Ground-state bootstrap of a double well coupled to three harmonic modes

On the whole of ℝ⁴, with ħ = 1, H = ½(p_x² + p_y² + p_z² + p_w²) + V and
  V = 0.25(x² − 1)² + 2(y − x²/4)² + 2(z − y)² + 2(w − x/2)².
Bound the ground energy E₀ on both sides.

Bounds, including derived ones, are rounded outwards (lower ones down, upper ones up). Widths, growth factors and percentages come from the printed numbers, and keep two significant digits.

Expanded, V = 0.375x⁴ − x²y − 2xw + 4y² − 4yz + 2z² + 2w² + 0.25. The ground state is invariant under (x, w) → (−x, −w). The partial derivatives of V are
  V_x = 1.5x³ − 2xy − 2w
  V_y = −x² + 8y − 4z
  V_z = −4y + 4z
  V_w = −2x + 4w
Stationarity, ⟨[H, O]⟩ = 0, gives
  O = xp_x: ⟨p_x²⟩ = 1.5⟨x⁴⟩ − 2⟨x²y⟩ − 2⟨xw⟩
  O = yp_y: ⟨p_y²⟩ = −⟨x²y⟩ + 8⟨y²⟩ − 4⟨yz⟩
  O = zp_z: ⟨p_z²⟩ = −4⟨yz⟩ + 4⟨z²⟩
  O = wp_w: ⟨p_w²⟩ = −2⟨xw⟩ + 4⟨w²⟩
  O = p_y: −⟨x²⟩ + 8⟨y⟩ − 4⟨z⟩ = 0
  O = p_z: −4⟨y⟩ + 4⟨z⟩ = 0
So E₀ = ⟨ε⟩, with ε = 1.125x⁴ − 2.5x²y − 4xw + 8y² − 8yz + 4z² + 4w² + 0.25.

Every state has ⟨O†O⟩ ≥ 0, and the ground state also has ⟨O†[H, O]⟩ ≥ 0, as O cannot lower its energy. For O = ∂_x + W, with a polynomial W, these are ⟨P⟩ ≥ 0 and ⟨N⟩ ≥ 0, where
  P = xV_x + W² − W_x, N = ½V_xx − 2WV_x + 0.5|∇W|², and likewise in the other variables.

From below:
  O = ∂_x + 0.8x − 0.8w: P₁ = 1.5x⁴ − 2x²y + 0.64x² − 3.28xw + 0.64w² − 0.8
  O = ∂_y + 2.7y − 0.9z − 0.4x²: P₂ = 0.16x⁴ − 3.16x²y + 0.72x²z + 15.29y² − 8.86yz + 0.81z² − 2.7
  O = ∂_z − 0.9y + 1.8z − 0.2x²: P₃ = 0.04x⁴ + 0.36x²y − 0.72x²z + 0.81y² − 7.24yz + 7.24z² − 1.8
  O = ∂_w − 0.8x + 1.8w: P₄ = 0.64x² − 4.88xw + 7.24w² − 1.8
  ε − 0.46P₁ − 0.49P₂ − 0.49P₃ − 0.51P₄ + 0.05V_y + 0.05V_z = 0.337x⁴ − 0.208x²y − 0.6708x² − 0.0024xw + 0.111y² − 0.111yz + 0.0555z² + 0.0132w² + 0.2y + 3.741
This equals 3.39 + Σ vᵀGv, where the positive pivots of G's Gaussian elimination show that it is a sum of squares:
  v = (z, y, x², 1), G = [0.0555, −0.0555, 0, 0; −0.0555, 0.111, −0.104, 0.1; 0, −0.104, 0.337, −0.3364; 0, 0.1, −0.3364, 0.351], pivots ≈ 0.056, 0.056, 0.14, 0.015
  v = (w, x), G = [0.0132, −0.0012; −0.0012, 0.002], pivots ≈ 0.013, 0.0019
Hence E₀ ≥ 3.39.

Give weight 1 to x and weight 2 to y, z, w and each momentum. Both conditions, for all O up to a total weight, and stationarity, for products of two such O, form a semidefinite program in the moments. Its least and greatest ⟨H⟩ bound E₀, and its duals are checked exactly. The width between the bounds is relative to the zero-point energy, E₀ − min V ≈ 3.76.

constraints | free moments | lower | upper | width | seconds
⟨V⟩ with position moments only | 11 | 0 | none | — | 0.01
weight 2, without ⟨O†[H, O]⟩ ≥ 0 | 8 | 3.44 | none | — | 0.02
weight 2 (10 operators) | 8 | 3.44 | 4.03 | 0.16 | 0.06
weight 3 (18 operators) | 24 | 3.7512 | 3.837 | 0.023 | 0.1
weight 4 (54 operators) | 66 | 3.7603044 | 3.7603194 | 4.0×10⁻⁶ | 1
weight 5 (90 operators) | 176 | 3.76031018 | 3.76031049 | 8.2×10⁻⁸ | 10

Trial states give E₀ ≤ 4.13 (Hartree product) and E₀ ≤ 3.76031056 (20 oscillator states a variable). The bootstrap's upper bound passes the first at weight 2.

With constraints left out at weight 4, each bound's distance from the opposite end of the best interval, [3.76031018, 3.76031049], grows by the factor in brackets:

restriction | lower | upper
momenta appear in no product | 3.746 (×2300) | 4.01 (×27000)
⟨O†O⟩ only without momenta | 3.21 (×90000) | 3.7701 (×1100)
no O of weight 4 acts on x | 3.7562 (×670) | 3.802 (×4500)
no O of weight 4 acts on y | 3.76014 (×28) | 3.76098 (×73)
no O of weight 4 acts on z | 3.76017 (×23) | 3.76076 (×49)

The same constraints bound other means. The further columns are uncertified.

mean of | certified at weight 4 | a loose optimum at weight 2, without ⟨O†[H, O]⟩ ≥ 0 | Hartree product state
y | [0.15068, 0.15071] | 0.29 | 0.10
z | [0.15068, 0.15071] | 0.29 | 0.10
x² | [0.60274, 0.60281] | 1.16 | 0.42
y² | [0.25668, 0.25669] | 0.31 | 0.19
z² | [0.36614, 0.36615] | 0.42 | 0.26
w² | [0.34476, 0.34479] | 0.47 | 0.25
x²y² | [0.18219, 0.18222] | not fixed | 0.079
z²w² | [0.13016, 0.13018] | not fixed | 0.065
y²w² | [0.09343, 0.09345] | not fixed | 0.047

The covariance of x² and y² is in [0.02745, 0.02751], so they are correlated. O = x + 0.5w + 0.15xy + 0.11xz − 0.08x³ has zero mean, ⟨O[H, O]⟩ ≤ 0.5543 and ⟨O²⟩ ≥ 0.8398, so E₁ − E₀ ≤ 0.661 (diagonalization gives 0.654). A Gaussian with variances 0.4, 0.18, 0.25 and 0.25, centred at (0, 0.1, 0.1, 0), gives E₀ ≤ 4.137, above the best upper bound by 10% of the zero-point energy.